How densely can bosons fill a Landau level with some angular momenta forbidden?

Two species of bosons, in equal numbers, occupy one Landau level of the infinite plane, with magnetic length 1, and m is a pair's relative angular momentum. We bound the greatest filling ν, in particles per flux quantum, at which (a) no like pair has m = 0, and no unlike pair m = 0 or 2; (b) no like pair has m = 0 or 2, and no unlike pair m = 0, 1 or 2; (c) no like pair has m = 0, 2 or 4, and no unlike pair m = 0.

Ceilings on ν are rounded up, and ratios come from the printed numbers.

A particle has on average aₘ ≥ 0 partners of relative angular momentum m in its own species, and bₘ ≥ 0 in the other. The guiding centres Rⱼ have three nonnegative structure factors s = ⟨|Σⱼσⱼ exp(ik·Rⱼ)|²⟩/N, averaged over angles. In s₊, σ = 1 and the mean density's peak is removed; in s₋, σ = ±1 by species; and in sₓ, σ flips the species. With [f] = ∫s f exp(−x/2) dx, x = k² and Laguerre's Lₘ(x),

aₘ = ν − 2(−1)ᵐ + ([Lₘ]₊ + [Lₘ]₋)/2, bₘ = ν + ([Lₘ]₊ − [Lₘ]₋)/2, [Lₘ]ₓ = (−1)ᵐ(2 + bₘ).

The last relation holds because swapping a pair's labels is, by the statistics, swapping its positions. Likewise aₘ = 0 for odd m. A nonnegative function has a nonnegative moment, and adding amplitudes until only ν is left caps ν. Interval arithmetic proves each inequality for all x ≥ 0.

(a) a₀ = b₀ = b₂ = 0. Laughlin's Π(zᵢ − zⱼ)², with the species apart, reaches ν = 1/2.
W₊ = 0.9355L₀ + 0.0655L₁ − 0.0005L₂ − 0.0005L₃ = 1 − 0.063x − 0.002x²/2 + 0.0005x³/6 ≥ 0
W₋ = 0.0015L₀ − 0.0005L₁ + 0.0005L₂ − 0.0005L₃ = 0.001 + 0.001x − 0.001x²/2 + 0.0005x³/6 ≥ 0
Y = 0.168L₀ + 0.066L₁ + 0.034L₂ = 0.268 − 0.134x + 0.034x²/2 ≥ 0

x | 0.5 | 1 | 2 | 4 | 7 | 10 | 15 | 20.3
W₊ | 0.968 | 0.936 | 0.871 | 0.737 | 0.539 | 0.353 | 0.111 | 0.006
W₋ | 0.001 | 0.002 | 0.002 | 0.002 | 0.012 | 0.044 | 0.185 | 0.512
Y | 0.205 | 0.151 | 0.068 | 0.004 | 0.163 | 0.628 | 2.083 | 4.553

So 0 ≤ [W₊]₊ + [W₋]₋ + [Y]ₓ = 2.018 − 2ν, and ν ≤ 1.0090.

(b) a₀ = a₂ = b₀ = b₁ = b₂ = 0. Halperin's state, with powers 4 (like) and 3 (unlike), reaches ν = 2/7.
W₊ = 0.63L₀ + 0.25L₁ + 0.13L₂ = 1.01 − 0.51x + 0.13x²/2 ≥ 0

x | 0.5 | 1 | 2 | 4 | 7 | 10 | 15
W₊ | 0.771 | 0.565 | 0.250 | 0.010 | 0.625 | 2.410 | 7.985

So 0 ≤ [W₊]₊ = 1.02 − 2.02ν, and ν ≤ 0.5050.

(c) a₀ = a₂ = a₄ = b₀ = 0. Halperin's state, with powers 6 (like) and 1 (unlike), reaches ν = 2/7.
W₊ = 0.4175L₀ + 0.24L₁ + 0.171L₂ + 0.0985L₃ + 0.058L₄ + 0.0185L₅ − 0.003L₇ = 1.0005 − 1.181x + 0.9365x²/2 − 0.4105x³/6 + 0.0455x⁴/24 + 0.0445x⁵/120 − 0.021x⁶/720 + 0.003x⁷/5040 ≥ 0
W₋ = 0.4175L₀ + 0.24L₁ + 0.171L₂ + 0.0985L₃ + 0.059L₄ + 0.0185L₅ − 0.003L₇ = 1.0015 − 1.185x + 0.9425x²/2 − 0.4145x³/6 + 0.0465x⁴/24 + 0.0445x⁵/120 − 0.021x⁶/720 + 0.003x⁷/5040 ≥ 0
Y = 0.001L₀ ≥ 0

x | 0.5 | 1 | 2.2 | 4 | 6.6 | 7.9 | 10 | 15
W₊ | 0.519 | 0.222 | 0.0005 | 0.145 | 0.089 | 0.010 | 0.426 | 4.789
W₋ | 0.518 | 0.221 | 0.001 | 0.146 | 0.081 | 0.0003 | 0.437 | 5.264
Y | 0.001 | 0.001 | 0.001 | 0.001 | 0.001 | 0.001 | 0.001 | 0.001

So 0 ≤ [W₊]₊ + [W₋]₋ + [Y]ₓ + 0.001b₄ = 1.174 − 2.001ν, and ν ≤ 0.5868.

Optimized ceilings on ν follow, first from the pair constraints up to a given m, and last with one group of them left out.

Constraints | (a) | (b) | (c) | Time
m ≤ 2 | none found | 0.5001 | – | 0.04 s
m ≤ 3 | 1.0001 | 0.5001 | – | 0.05 s
m ≤ 4 | – | – | 0.6667 | 0.1 s
m ≤ 5 | 0.9376 | 0.5001 | 0.6667 | 0.1 s
m ≤ 7 | 0.9234 | 0.4856 | 0.5804 | 0.1 s
m ≤ 11 | 0.9164 | 0.4708 | 0.5626 | 0.3 s
m ≤ 15 | 0.9146 | 0.4652 | 0.5555 | 0.3 s
m ≤ 19 | 0.9144 | 0.4642 | 0.5551 | 0.5 s
m ≤ 19 without the statistics' zeros | 1.0001 | 1.0001 | 1.0001 | –
m ≤ 19 without aₘ ≥ 0 | 0.9222 | 0.4710 | 0.5771 | –
m ≤ 19 without bₘ ≥ 0 | 0.9810 | 0.4944 | 0.5551 | –
m ≤ 19 without sₓ ≥ 0 | 0.9873 | 0.4808 | 0.5551 | –

So the greatest filling lies (a) between 1/2 and 0.9144, a ratio of 1.83; (b) between 2/7 and 0.4642, a ratio of 1.62; (c) between 2/7 and 0.5551, a ratio of 1.94. With pair constraints alone, the relaxations' optima begin with these uncertified amplitudes, where 0 means under 0.0005:

m | 0 | 1 | 2 | 3 | 4 | 5 | 6 | 7 | 8 | 9
(a) aₘ | 0 | 0 | 2.64 | 0 | 0 | 0 | 3.00 | 0 | 3.76 | 0
(a) bₘ | 0 | 2.72 | 0 | 0 | 3.72 | 0 | 0 | 0 | 0 | 4.29
(b) aₘ | 0 | 0 | 0 | 0 | 1.93 | 0 | 0 | 0 | 0 | 0
(b) bₘ | 0 | 0 | 0 | 3.18 | 0.96 | 0 | 0 | 0 | 0 | 0
(c) aₘ | 0 | 0 | 0 | 0 | 0 | 0 | 5.94 | 0 | 0 | 0
(c) bₘ | 0 | 0.77 | 2.20 | 0 | 0 | 0 | 1.02 | 0 | 0.04 | 0.0009